The second [3,1]F° level of four electrons on a many-valley donor of charge 18, by projecting the repulsion

In an isotropic effective-mass model, four electrons with spin and valley labels are bound to a fixed charge Z = 18. In the continuum and in effective hartree, H = Σᵢ(pᵢ²/2 − 18/rᵢ) + Σᵢ<ⱼ 1/rᵢⱼ. The sector [3,1]F° has an orbital function of Young symmetry [3,1] (three electrons can share an orbital, but not four), L = 3 and odd parity, with multiplets at E₁ ≤ E₂ ≤ …. Enclose E₂.

Bounds and ranges are rounded outwards (lower ends down, upper ends up), with the blocks' levels rounded down. The shares kept and each step's gap come from the printed numbers.

Without repulsion the orbitals lie at −162/n², and [3,1]F° begins with 1s³4f at −496.125; 1s³5f at −492.48; 1s³6f at −490.5. So E₂ ≥ −492.48. As Z → ∞ the second level becomes 1s³5f. The hydrogenic Slater integrals of 1s³5f, in units of Z, are F⁰ = 5/8 for 1s²; F⁰ = 0.04000, G³ = 1.160×10⁻⁵ for 1s5f.

For a projector P on pair functions, Cauchy–Schwarz gives 1/r₁₂ ≥ P(P r₁₂ P)⁻¹P (Bazley). With a single function this replaces ⟨1/r₁₂⟩ by 1/⟨r₁₂⟩. At Z = 18 the six pairs of 1s³5f [3,1]F° are:
pair | number | ⟨1/r₁₂⟩ | ⟨r₁₂⟩ | share kept
1s² [2]S | 3 | F⁰ = 11.25 | 0.1215 | 73%
1s5f [1,1]F° | 2 | F⁰ − G³/7 = 0.7200 | 1.752 | 79%
1s5f [2]F° | 1 | F⁰ + G³/7 = 0.7200 | 1.752 | 79%
Summed over pairs, that keeps 26.4 of a repulsion of 35.9.

Let P cover all pairs from 1s, 4f–5f, so that an electron outside this set feels no repulsion. Lower all omitted orbitals of each l to the first of them, written for instance ≥6f (Fox). This comparison Hamiltonian splits into blocks. The inner block, with all four in the set, has 32 states, starting at −468.411 and −465.878. The others have infinitely degenerate levels. Here are the lowest few, one for each symmetry of the core, which is named by its largest component:
1s³ [3]S + ≥6f: −461.315 − 162/36 ≥ −465.815
1s² [2]S + ≥2p, ≥3d: −315.772 − 162/4 − 162/9 ≥ −374.272
No such block undercuts −465.878, so E₂ ≥ −465.878.

Next we add hydrogenic shells or compact orbitals r^(l+j) exp(−36r), j = 0, 1, …, whose one-electron levels are also replaced by lower bounds. Compact (1,1) means one s and one p in all. At each step E₂ lies above the lesser of the two block columns, and below full CI in the same orbitals, all verified in interval arithmetic. Gaps are relative to 34.958, the best CI energy's rise above −492.48, and times leave out the integrals and the other moves.
step | added | states | inner block's second level | lowest other block | CI | gap | seconds | other moves tried, and their gaps
1 | 1s, 4f–5f | 32 | −465.878 | [3]S + ≥6f at −465.815 | −456.326 | 27% | 0.08 | –
2 | compact (1,1) | 132 | −460.196 | [3]S + ≥6f at −460.132 | −456.639 | 10% | 0.06 | 6f: 26%
3 | compact (2,2,1) | 978 | −458.807 | [3]S + ≥6f at −458.743 | −456.988 | 5.2% | 0.4 | 6f: 9.1%
4 | compact (3,3,2,1) | 5790 | −458.403 | [3]S + ≥6f at −458.339 | −457.097 | 3.7% | 1.0 | 6f: 4.1%
5 | 6f | 9348 | −458.396 | [3]S + ≥7f at −457.146 | −457.475 | 2.6% | 1.3 | compact (5,4,3,2): 3.1%
6 | compact (5,4,3,2) | 30885 | −458.215 | [3]S + ≥7f at −456.966 | −457.504 | 2.0% | 6.3 | 7f: 2.6%
7 | 7f | 42678 | −458.206 | [3]S + ≥8f at −456.191 | −457.522 | 2.0% | 11 | –
Thus −458.206 ≤ E₂ ≤ −457.522, from step 7.

These diagnostics are uncertified, and use unrounded values. The last CI state's repulsion of 34.0 comes mainly from the pair symmetries below. The fourth column is the share that the projection misses in each step's own CI state. The last is how far the second inner level, whichever state that then is, falls if this symmetry's repulsion is dropped.
symmetry | pairs | repulsion | missed at steps 1–7 | fall
[2]S | 3.00 | 32.1 | 27%, 6.7%, 3.3%, 2.4%, 2.4%, 1.9%, 1.9% | 32.3
[1,1]F° | 2.00 | 1.20 | 19%, 19%, 19%, 18%, 4.2%, 4.0%, 3.1% | 1.28
[2]F° | 1.00 | 0.600 | 19%, 19%, 19%, 18%, 4.2%, 4.0%, 3.1% | 0.629
In all 0.66 is missed, 92% of it in [2]S pairs, against a last gap of 0.684. Traces aside, the CI state (in brackets, the inner block's) has 3.000 (3.000) s and 1.000 (1.000) f electrons, and in unscreened orbitals it includes 77% (84%) 1s³5f, 17% (11%) 1s³6f and 4.6% (4.1%) 1s³4f.

The [3,1]F° continuum starts at the lowest [3]S level of three electrons, which a separate calculation puts in [−453.06, −453.05]. So E₂ is bound by 4.46 to 5.16. Step 7's other eigenvalues put E₁ in [−460.735, −460.065]. With the inner block's next level in place of its second, the lower bound on E₃ first clears −457.522 at step 5, with −457.146, and reaches −456.825 at step 7, which proves E₃ − E₂ ≥ 0.697.

Beyond first order, Δ = E₂ + (38/25)Z² − 1.99500Z lies in [−1.636, −0.952]. Projection and CI at other charges give:
Z = 6 (1s, 4f–7f + 14 compact): E₂ in [−43.989, −43.724], Δ in [−1.239, −0.974]
Z = 10 (1s, 4f–7f + 14 compact): E₂ in [−133.341, −133.024], Δ in [−1.291, −0.974]